Critical couplings of the finite-range well (1 − r²)/r^(3/2), from Birman–Schwinger traces

In the continuum in three dimensions, H = −∇² − g v(r) (ħ = 1, mass ½), with v(r) = (1 − r²)/r^(3/2) for r < 1 and v = 0 beyond. Bound states with ℓ = 3 appear at couplings g₁ < g₂ < …. Bound the first two from the sums Tₙ = Σⱼ gⱼ⁻ⁿ, then repeat for ℓ = 4 and for ℓ = 5.

Bounds are rounded outwards (lower ones down, upper ones up). Percentages come from the printed numbers.

At zero energy the radial function is r³f, with f″ + 8f′/r = −g v f and f(0) = 1. It joins 1/r⁴ at r = 1 when the Jost function D(g) = f(1) + f′(1)/7 vanishes. In f = Σ(−g)ⁿfₙ, with f₀ = 1, the step from v fₙ to fₙ₊₁ turns r^p into r^(p+2)/((p + 2)(p + 9)). With D = Σ(−g)ⁿdₙ, so that dₙ₊₁ = ∫₀¹ r v fₙ dr/7:

v f₀ = 1/r^(3/2) − √r
f₁ = 4√r/15 − 4r^(5/2)/95
d₁ = 2/7 − 2/35 = 8/35 ≈ 0.2285714
v f₁ = 4/(15r) − 88r/285 + 4r³/95
f₂ = r/30 − 44r³/4275 + r⁵/1425
d₂ = 4/105 − 88/5985 + 4/3325 = 736/29925 ≈ 0.02459482
v f₂ = 1/(30√r) − 373r^(3/2)/8550 + 47r^(7/2)/4275 − r^(11/2)/1425
f₃ = 2r^(3/2)/765 − 746r^(7/2)/628425 + 188r^(11/2)/1175625 − 4r^(15/2)/619875
d₃ = 1/315 − 373/209475 + 94/329175 − 2/149625 = 19196/11521125 ≈ 0.001666157
d₄ ≈ 0.00008016743, d₅ ≈ 2.929740×10⁻⁶, d₆ ≈ 8.491025×10⁻⁸

Decimals are shown rounded, and later steps use unrounded values. D is the determinant Π(1 − g/gⱼ) of a positive kernel, so T₁ = d₁, T₂ = d₁T₁ − 2d₂, and so on by Newton's identities:

T₂ = 64/1225 − 1472/29925 = 128/41895 ≈ 0.003055257
T₃ = 1024/1466325 − 5888/1047375 + 19196/3840375 = 404/5376525 ≈ 0.00007514147
T₄ ≈ 0.000017175193 − 0.000075143502 + 0.000380835825 − 0.000320669720 ≈ 2.197796×10⁻⁶
T₅ ≈ 6.951390×10⁻⁸, T₆ ≈ 2.293112×10⁻⁹

Positivity means Tₙ^(−1/n) < g₁ < Tₙ₋₁/Tₙ. By Bonferroni's inequalities, the first zero of D cut off at order n is a lower bound for odd n and an upper one for even n. A validated node count gives 28.222 < g₁ < 28.223, and brackets give each printed bound's relative error, from the middle of that interval.

n | Tₙ^(−1/n) | Tₙ₋₁/Tₙ | zero at order n
1 | 4.3 (85%) | none | 4.3 (85%)
2 | 18.0 (36%) | 74.9 (165%) | none
3 | 23.6 (16%) | 40.7 (44%) | 7.2 (74%)
4 | 25.9 (8.2%) | 34.2 (21%) | none
5 | 27.0 (4.3%) | 31.7 (12%) | 10.2 (64%)
6 | 27.53 (2.5%) | 30.4 (7.7%) | none

Four traces also define a 2×2 Ritz problem, (T₁ − gT₂)(T₃ − gT₄) = (T₂ − gT₃)², or g² − 255.2677g + 7337.319 = 0. Its roots G₁ ≈ 33.0131 and G₂ ≈ 222.25 give g₁ ≤ 33.1, 1.2 times closer than T₃/T₄, and g₂ ≤ 223. Taking G₂⁻⁴ ≈ 4.10×10⁻¹⁰ out of T₄ raises that trace's bound from 25.9718 to g₁ ≥ 25.9730, which removes 0.053% of its error. Taking G₁⁻⁴ ≈ 8.4189×10⁻⁷ out of T₄ gives g₂ ≥ 29.3, which is 26% below the node count's g₂ ≈ 39.799.

For ℓ = 4, the divisor is (p + 2)(p + 11) and D = f(1) + f′(1)/9:
v f₀ = 1/r^(3/2) − √r
f₁ = 4√r/19 − 4r^(5/2)/115
d₁ = 2/9 − 2/45 = 8/45 ≈ 0.1777778
v f₁ = 4/(19r) − 536r/2185 + 4r³/115
f₂ = 2r/95 − 134r³/19665 + 2r⁵/4025
d₂ = 4/171 − 536/58995 + 4/5175 = 4448/294975 ≈ 0.01507924
d₃ = 277712/340696125, d₄ ≈ 0.00003164540
T₂ = 64/2025 − 8896/294975 = 256/176985 ≈ 0.001446450
T₃ = 2048/7964325 − 35584/13273875 + 277712/113565375 = 2672/122650605 ≈ 0.00002178546
T₄ ≈ 3.87297089×10⁻⁶ − 0.00002181137647 + 0.00014491219183 − 0.00012658159077 ≈ 3.921955×10⁻⁷
Then g² − 412.2790g + 19212.97 = 0, so 39.9 ≤ g₁ ≤ 53.6 and, from T₄, 43.8 ≤ g₂ ≤ 359.

For ℓ = 5, the divisor is (p + 2)(p + 13) and D = f(1) + f′(1)/11:
v f₀ = 1/r^(3/2) − √r
f₁ = 4√r/23 − 4r^(5/2)/135
d₁ = 2/11 − 2/55 = 8/55 ≈ 0.1454545
v f₁ = 4/(23r) − 632r/3105 + 4r³/135
f₂ = r/69 − 316r³/65205 + r⁵/2700
d₂ = 4/253 − 632/102465 + 4/7425 = 5216/512325 ≈ 0.01018104
d₃ = 632054/1380715875, d₄ ≈ 0.00001489180
T₂ = 64/3025 − 10432/512325 = 896/1127115 ≈ 0.0007949499
T₃ = 7168/61991325 − 41728/28177875 + 632054/460238625 = 1634/202504995 ≈ 8.068937×10⁻⁶
T₄ ≈ 1.17366353×10⁻⁶ − 8.09341508×10⁻⁶ + 0.00006658511641 − 0.00005956719150 ≈ 9.817336×10⁻⁸
Then g² − 608.0602g + 41879.48 = 0, so 56.4 ≤ g₁ ≤ 79.2 and, from T₄, 60.8 ≤ g₂ ≤ 529.

In these two cases node counts give g₁ ≈ 44.678 and 64.861, and g₂ ≈ 59.231 and 82.385, so g₂/g₁ goes from 1.41 to 1.33 and 1.27. Bargmann's 1/T₁ now falls short of g₁ by 87% and 89%, and T₂^(−1/2) by 41% and 45%. These intervals don't order the second ℓ = 3 level and the first ℓ = 5 level, which the node count puts at g ≈ 39.799 and 64.861.